A one-dimensional cluster A₃B₃ with contact forces

The real line holds three bosons A of mass 1 and three bosons B of mass 5. H = Σpᵢ²/2mᵢ + Σgᵢⱼδ(xᵢ − xⱼ) over 15 pairs (ħ = 1), where g(AA) = 1, g(AB) = −3 and g(BB) = −1. Is A₃B₃ stable, and where is the bottom E of its spectrum?

Decimal bounds, including those on the margin of stability, are rounded outwards (lower ones down, upper ones up). Percentages come from the printed bounds.

A pair of reduced mass μ has the cusp exp(−κ|x|), with κ = −μg: κ(AA) = −1 × 1/2 = −1/2, κ(AB) = 3 × 5/6 = 5/2 and κ(BB) = 1 × 5/2 = 5/2. So AB is bound at −½ × 5/2 × 3 = −15/4 and B₂ is bound at −½ × 5/2 × 1 = −5/4.

Hall–Post: the internal kinetic energy is the sum of the pairs' relative ones with weights (mᵢ + mⱼ)/18, and each weight divides that pair's energy. Dropping the AA repulsion leaves E ≥ −9 × (15/4)/(1/3) − 3 × (5/4)/(5/9) = −108.

Barta: E is at least the least Hψ/ψ of any positive ψ. The product ψ of the 15 cusps cancels every δ, and decays in each gap at the rate a = Σκ of the pairs spanning it. With vᵢ = −∂ᵢ ln ψ/mᵢ, the ten orderings up to reflection have
ordering | a | v | Hψ/ψ = −Σ½mv² | probability, rounded to sum to 1
AAABBB | 13/2, 14, 45/2, 20, 25/2 | −13/2, −15/2, −17/2, 1/2, 3/2, 5/2 | −429/4 | 0.0532
AABABB | 13/2, 14, 33/2, 20, 25/2 | −13/2, −15/2, −1/2, −7/2, 3/2, 5/2 | −309/4 | 0.0726
AABBAB | 13/2, 14, 33/2, 14, 25/2 | −13/2, −15/2, −1/2, 1/2, 3/2, 5/2 | −269/4 | 0.1037
AABBBA | 13/2, 14, 33/2, 14, 13/2 | −13/2, −15/2, −1/2, 1/2, 3/2, 13/2 | −309/4 | 0.1994
ABAABB | 13/2, 14, 33/2, 20, 25/2 | −13/2, −3/2, −5/2, −7/2, 3/2, 5/2 | −229/4 | 0.0726
ABABAB | 13/2, 14, 33/2, 14, 25/2 | −13/2, −3/2, −5/2, 1/2, 3/2, 5/2 | −189/4 | 0.1037
ABABBA | 13/2, 14, 33/2, 14, 13/2 | −13/2, −3/2, −5/2, 1/2, 3/2, 13/2 | −229/4 | 0.1994
ABBAAB | 13/2, 14, 33/2, 14, 25/2 | −13/2, −3/2, −1/2, 5/2, 3/2, 5/2 | −189/4 | 0.1037
BAAABB | 25/2, 14, 33/2, 20, 25/2 | −5/2, −3/2, −5/2, −7/2, 3/2, 5/2 | −189/4 | 0.0378
BAABAB | 25/2, 14, 33/2, 14, 25/2 | −5/2, −3/2, −5/2, 1/2, 3/2, 5/2 | −149/4 | 0.0539
The least value, in AAABBB, proves E ≥ −429/4 = −107.2500. The probabilities go as 1/Πa, and averaging with their unrounded values gives E ≤ −62.8587.

The v need not be a gradient. Squaring ∂ᵢ + mᵢvᵢ proves E ≥ −max Σ½mv² whenever the separation speeds of two neighbours, before and after their exchange, add up to at least −2g: −2 for AA, 6 for AB and 2 for BB. The optimum rounds to this, with v reversed and negated in mirror images.
ordering | v | Σ½mv²
AAABBB | −4.75, −5.75, −6.75, 0.15, 1.15, 2.15 | 65.5125
AABABB | −5.46, −6.46, −1.33, −2.23, 1.58, 2.58 | 65.5623
AABBAB | −5.6, −6.6, −1.02, −0.02, 2.17, 3.05 | 65.6727
AABBBA | −5.66, −6.66, −0.61, 0.39, 1.39, 6.51 | 65.5264
ABAABB | −6.07, −2.48, −1.61, −2.61, 1.77, 2.77 | 65.51505
ABABAB | −6.31, −2.4, −1.98, 0.38, 2, 3.28 | 65.52525
ABABBA | −6.43, −2.16, −2.21, 0.79, 1.79, 6.51 | 65.53905
ABBAAB | −6.32, −1.99, −0.99, 2.65, 1.65, 3.38 | 65.7552
BAAABB | −3.45, −1.04, −2.04, −3.04, 1.84, 2.84 | 65.62665
BAABAB | −3.51, −1.42, −2.42, 0.58, 1.7, 3.37 | 65.4149
In AABBBA, for instance, AA has 2 × (−1) = −2, AB has 6.05 − 0.05 = 6 with ABABBA, BB has 2 × 1 = 2 and BA has 5.12 + 0.88 = 6 with AABBAB. Hence E ≥ −65.7552.

For an upper bound, let the rate in a gap depend freely on the two groups that it separates: a = 6.1 for A–A₂B₃, 14.1 for B–A₃B₂, 12.8 for A₂–AB₃, 15.7 for AB–A₂B₂, 20.7 for B₂–A₃B, 20 for A₃–B₃ and 17.9 for A₂B–AB₂.
ordering | probability | v | Σ½mv² | contacts Σga
AAABBB | 0.0714 | −6.1, −6.7, −7.2, −0.14, 1.32, 2.82 | 91.26 | 6.1 + 12.8 − 60 − 20.7 − 14.1 = −75.9
AABABB | 0.0798 | −6.1, −6.7, −1.02, −2.8, 1.32, 2.82 | 71.81 | 6.1 − 38.4 − 53.7 − 62.1 − 14.1 = −162.2
AABBAB | 0.1052 | −6.1, −6.7, −1.02, 0.44, 1.6, 2.82 | 65.30 | 6.1 − 38.4 − 17.9 − 47.1 − 42.3 = −139.6
AABBBA | 0.2433 | −6.1, −6.7, −1.02, 0.44, 1.92, 6.1 | 71.96 | 6.1 − 38.4 − 17.9 − 15.7 − 18.3 = −84.2
ABAABB | 0.0651 | −6.1, −1.92, −2.2, −2.8, 1.32, 2.82 | 58.40 | −18.3 − 47.1 + 17.9 − 62.1 − 14.1 = −123.7
ABABAB | 0.0858 | −6.1, −1.92, −2.2, 0.44, 1.6, 2.82 | 51.89 | −18.3 − 47.1 − 53.7 − 47.1 − 42.3 = −208.5
ABABBA | 0.1983 | −6.1, −1.92, −2.2, 0.44, 1.92, 6.1 | 58.55 | −18.3 − 47.1 − 53.7 − 15.7 − 18.3 = −153.1
ABBAAB | 0.0858 | −6.1, −1.92, −0.44, 2.2, 1.6, 2.82 | 51.89 | −18.3 − 15.7 − 53.7 + 15.7 − 42.3 = −114.3
BAAABB | 0.0282 | −2.82, −1.6, −2.2, −2.8, 1.32, 2.82 | 51.74 | −42.3 + 15.7 + 17.9 − 62.1 − 14.1 = −84.9
BAABAB | 0.0371 | −2.82, −1.6, −2.2, 0.44, 1.6, 2.82 | 45.23 | −42.3 + 15.7 − 53.7 − 47.1 − 42.3 = −169.7
The unrounded entries give E ≤ −64.2629, and sums of 3, 8 and 24 such functions, which lack in–out correlation between identical particles, give −64.4009, −64.4919 and −64.5516 (0.79 s).

Against E ≤ −64.5516, relative gaps are 67% for Hall–Post, 66% for Barta and 1.6% for the unrounded v, whose bound is −65.5615 (20 ms). Dropping the AA repulsion lowers that to −74.197. Uncertified, the optimum's multipliers (and the trial state) give probability 0.259 (0.241) to AABBBA, 0.186 (0.198) to ABABBA and 0.111 (0.107) to AABBAB, the trial state's three likeliest orderings, while ⟨δ⟩ is 2.65 (2.69) for AA, 4.47 (4.37) for AB and 6.15 (6.40) for BB.

The same bound on the fragments gives thresholds of at least −46.9832 for A + A₂B₃, at least −30.2498 for B + A₃B₂, at least −26.6043 for A₂ + AB₃, at least −25.7737 for AB + A₂B₂, at least −18.7863 for A₂B + AB₂, at least −9.6540 for B₂ + A₃B and −5 for A₃ + B₃. So A₃B₃ is stable, by at least 17.5684, or about 27% of |E|.